Ising model on the maple-leaf lattice, with J₁, J₁′, J₁″, J₂″ and h

The infinite maple-leaf lattice consists of the integer points (x, y) with x + 3y not divisible by 7, with metric R² = x² + xy + y². Each site has a spin σ = ±1, and H = Σ J σᵢσⱼ − Σ h σᵢ, counting each pair once, with couplings labelled by symmetry class.

class | R² | example | pairs per site
1 | 1 | (1,0) to (2,0) | 1
1′ | 1 | (1,0) to (0,1) | 1
1″ | 1 | (0,1) to (1,1) | 1/2
2″ | 3 | (1,0) to (0,2) | 1/2

Bound the ground-state energy per site, E₀, for (J₁, J₁′, J₁″, J₂″, h) = (5, 2, 3, −2, 2), (4, 1, −3, 1, 4), (4, −3, −1, −2, 2), (8, −2, −7, 9, 4), (3, 3, −1, −1, 2) and (5, 5, 1, 1, 19).

With spatial averages M = ⟨σ⟩ and C = ⟨σᵢσⱼ⟩, the energy per site is E = J₁C₁ + J₁′C₁′ + (1/2)J₁″C₁″ + (1/2)J₂″C₂″ − hM. An inequality that holds in every state of a small cluster can be averaged over all the cluster's symmetry images. That makes it a linear constraint on these moments in any configuration, periodic or not. Below, a, b, c, … are the values on a cluster's sites, in order, and brackets give the classes of their pairs. Each step adds a constraint that the last optimum violates, and minimizes E again. The steps were picked from a wider search, with the final certificate known.

For (5, 2, 3, −2, 2), E = −2M + 5C₁ + 2C₁′ + (3/2)C₁″ − C₂″. Term by term, E ≥ −23/2 at the moments (M, C₁, C₁′, C₁″, C₂″) = (1, −1, −1, −1, 1).
On the pair a (1,0), b (0,1) [in class 1′], L₁ = ⟨(1−a)(1−b)⟩ = 1 − 2M + C₁′ ≥ 0. It was −2 at the last optimum; now linear programming gives E ≥ −19/2 at (0, −1, −1, −1, 1).
On the equilateral triangle a (1,0), b (2,0), c (1,1) [all pairs in class 1], ⟨(a+b+c)²⟩ = 3 + 6C₁ ≥ 1, as the sum is odd, so L₂ = 1 + 3C₁ ≥ 0. It was −2; now E ≥ −37/6 at (0, −1/3, −1, −1, 1).
On (1,0), (0,1), (1,1) [ac in class 1; ab in 1′; bc in 1″], (a+b+c)² ≥ 1 gives L₃ = 1 + C₁ + C₁′ + C₁″ ≥ 0. It was −4/3; now E ≥ −29/6 at (2/3, −1/3, 1/3, −1, 1).
On (1,0), (2,0) [in class 1], L₄ = ⟨(1−a)(1−b)⟩ = 1 − 2M + C₁ ≥ 0. It was −2/3; now E ≥ −9/2 at (1/3, −1/3, −1/3, −1/3, 1).
The certificate is E + 9/2 = (1/2)L₁ + L₂ + (3/2)L₃ + (1/2)L₄ + (1 − C₂″), in which no term is negative. From above, a search of periodic cells suggests σ = −1 only where x − y ≡ 0 mod 3 (18-site cell). Per cell 12 of 18, 12 of 18, 6 of 9 and 0 of 9 pairs are antiparallel, which matches the optimum, so E₀ = −9/2.
Relative to the ordering energy (a uniformly random configuration’s energy minus this one’s), 9/2, the gap went 156%, 111%, 37%, 7.4%, 0, and dropping one constraint reopens it to 7.4% (L₁), 44% (L₂), 37% (L₃) or 7.4% (L₄). For general couplings the multipliers are (2J₁′ − J₁″)/2 on L₁, (2J₁ + 2J₁′ − 2J₁″ − h)/6 on L₂, J₁″/2 on L₃, (J₁″ + h − 2J₁′)/2 on L₄ and −J₂″/2 on (1 − C₂″). Varying h alone, the proof holds for 1 ≤ h ≤ 8.

For (4, 1, −3, 1, 4), E = −4M + 4C₁ + C₁′ − (3/2)C₁″ + (1/2)C₂″. With L₁ to L₄, E ≥ −5 at (1/3, −1/3, −1/3, 1, −1).
On (1,0), (0,2) [in class 2″], L₅ = ⟨(1−a)(1−b)⟩ = 1 − 2M + C₂″ ≥ 0. It was −2/3; now E ≥ −14/3 at (1/3, −1/3, −1/3, 1, −1/3).
The certificate is E + 14/3 = L₁ + (7/6)L₂ + (1/2)L₄ + (1/2)L₅ + (3/2)(1 − C₁″). Take σ = −1 only where x − 4y ≡ 1, 3, 4, 6, 12, 16 mod 21 (18-site cell). Per cell 12 of 18, 12 of 18, 0 of 9 and 6 of 9 pairs are antiparallel, which matches the optimum, so E₀ = −14/3.
Relative to the ordering energy, 14/3, the gap went 7.1%, 0, and dropping one constraint reopens it to 14% (L₁), 50% (L₂), 14% (L₄) or 7.1% (L₅). For general couplings the multipliers are J₁′ on L₁, (2J₁ + 2J₁′ + J₂″ − h)/6 on L₂, (h − 2J₁′ − J₂″)/2 on L₄, J₂″/2 on L₅ and −J₁″/2 on (1 − C₁″). Varying h alone, the proof holds for 3 ≤ h ≤ 11. Above 11 the structure is beaten by σ = +1 everywhere, with moments (1, 1, 1, 1, 1).

For (4, −3, −1, −2, 2), E = −2M + 4C₁ − 3C₁′ − (1/2)C₁″ − C₂″. With L₁ to L₅, E ≥ −13/2 at (1/3, −1/3, 1, 1, 1).
On (1,0), (0,1), (0,2) [bc in 1; ab in 1′; ac in 2″], (b+c−a)² ≥ 1 gives L₆ = 1 + C₁ − C₁′ − C₂″ ≥ 0. It was −4/3; now E ≥ −31/6 at (1/3, −1/3, 1, 1, −1/3).
On the sites of L₃, (a−b+c)² ≥ 1 gives L₇ = 1 + C₁ − C₁′ − C₁″ ≥ 0. It was −4/3; now E ≥ −9/2 at (1/3, −1/3, 1, −1/3, −1/3).
The certificate is E + 9/2 = (1/2)L₂ + L₄ + L₆ + (1/2)L₇ + (3/2)(1 − C₁′). Take σ = −1 only where x − 4y ≡ 1, 4, 5, 16, 17, 20 mod 21 (18-site cell). Per cell 12 of 18, 0 of 18, 6 of 9 and 6 of 9 pairs are antiparallel, which matches the optimum, so E₀ = −9/2.
Relative to the ordering energy, 9/2, the gap went 44%, 15%, 0, and dropping one constraint reopens it to 22% (L₂), 30% (L₆) or 15% (L₇). Dropping just L₄ costs nothing. As C₁″ = −1/3 + (1/3)L₂ − L₇ + (1 − C₁′), any configuration within ε of E₀ has −1/3 − 2ε ≤ C₁″ ≤ −1/3 + (2/3)ε.

For (8, −2, −7, 9, 4), E = −4M + 8C₁ − 2C₁′ − (7/2)C₁″ + (9/2)C₂″. With L₁ to L₇, E ≥ −10 at (0, −1/3, −1/3, 1, −1).
On the sites of L₆, (a+b+c)² ≥ 1 gives L₈ = 1 + C₁ + C₁′ + C₂″ ≥ 0. It was −2/3; now E ≥ −9 at (0, −1/3, 1/3, 1/3, −1).
The certificate is E + 9 = L₂ + 2L₅ + (7/2)L₇ + (3/2)L₈ + (1 + C₂″). Take σ = −1 only where 2x − y ≡ 1, 3, 9, 11, 12, 13 mod 14 (12-site cell). Per cell 8 of 12, 4 of 12, 2 of 6 and 6 of 6 pairs are antiparallel, which matches the optimum, so E₀ = −9.
Relative to the ordering energy, 9, the gap went 11%, 0, and dropping one constraint reopens it to 22% (L₂), 15% (L₅), 41% (L₇) or 11% (L₈). The simpler choice of σ = −1 only where 2x − y ≡ 4, 6 mod 7 (6-site cell) has moments (1/3, −1/3, 1/3, −1/3, −1/3), so the certificate's nonzero terms are L₇ = 2/3, L₈ = 2/3 and 1 + C₂″ = 2/3, and it lies (7/2)·(2/3) + (3/2)·(2/3) + 2/3 = 4 above the lower bound.

For (3, 3, −1, −1, 2), E = −2M + 3C₁ + 3C₁′ − (1/2)C₁″ − (1/2)C₂″. With L₁ to L₈, E ≥ −5 at (0, −1/3, −1, 1, 1).
On the sites of L₃, (a+b−c)² ≥ 1 gives L₉ = 1 − C₁ + C₁′ − C₁″ ≥ 0. It was −2/3; now E ≥ −14/3 at (0, −1/3, −1, 1/3, 1).
On the sites of L₆, (a+b−c)² ≥ 1 gives L₁₀ = 1 − C₁ + C₁′ − C₂″ ≥ 0. It was −2/3; now E ≥ −13/3 at (0, −1/3, −1, 1/3, 1/3).
The certificate is E + 13/3 = L₁ + (4/3)L₂ + (1/2)L₉ + (1/2)L₁₀ + (1 + C₁′). Take σ = −1 only where 2x − y ≡ 1, 2, 5, 6, 10, 11 mod 14 (12-site cell). Per cell 8 of 12, 12 of 12, 2 of 6 and 2 of 6 pairs are antiparallel, which matches the optimum, so E₀ = −13/3.
Relative to the ordering energy, 13/3, the gap went 15%, 7.7%, 0, and dropping one constraint reopens it to 15% (L₁), 62% (L₂), 7.7% (L₉) or 7.7% (L₁₀). As M = −(1/2)L₁ + (1/2)(1 + C₁′), any configuration within ε of E₀ has −(1/2)ε ≤ M ≤ (1/2)ε.

For (5, 5, 1, 1, 19), E = −19M + 5C₁ + 5C₁′ + (1/2)C₁″ + (1/2)C₂″. With L₁ to L₁₀, E ≥ −10 at (1/2, 0, 0, −1, 0).
On (0,1), (1,1) [in class 1″], L₁₁ = ⟨(1−a)(1−b)⟩ = 1 − 2M + C₁″ ≥ 0. It was −1, but (1/3, −1/3, −1/3, −1/3, −1/3) still reaches −10.
On the rhombus a (1,0), b (0,1), c (1,1), d (0,2) [ac, bd in 1; ab, cd in 1′; bc in 1″; ad in 2″], ⟨(a+b+c+d−1)²⟩ = 5 − 8M + 4C₁ + 4C₁′ + 2C₁″ + 2C₂″ ≥ 1, so L₁₂ = 2 − 4M + 2C₁ + 2C₁′ + C₁″ + C₂″ ≥ 0. It was −4/3; now E ≥ −19/2 at (1/2, 0, 0, 0, 0).
The certificate is E + 19/2 = (17/4)L₁ + (17/4)L₄ + (1/8)L₅ + (1/8)L₁₁ + (3/8)L₁₂. Take σ = −1 only where 2x − y ≡ 2, 6, 11 mod 14 (12-site cell). Per cell 6 of 12, 6 of 12, 3 of 6 and 3 of 6 pairs are antiparallel, which matches the optimum, so E₀ = −19/2.
Relative to the ordering energy, 19/2, the gap went 5.3%, 5.3%, 0, and dropping one constraint reopens it to 30% (L₁), 30% (L₄), 1.8% (L₅), 1.8% (L₁₁) or 5.3% (L₁₂). The simpler choice of σ = −1 only where 2x − y ≡ 3, 4 mod 7 (6-site cell) has moments (1/3, −1/3, −1/3, 1, 1), so the certificate's nonzero terms are L₅ = 4/3, L₁₁ = 4/3 and L₁₂ = 4/3, and it lies (1/8)·(4/3) + (1/8)·(4/3) + (3/8)·(4/3) = 5/6 above the lower bound.

The searches whose results were kept took 0.3 s.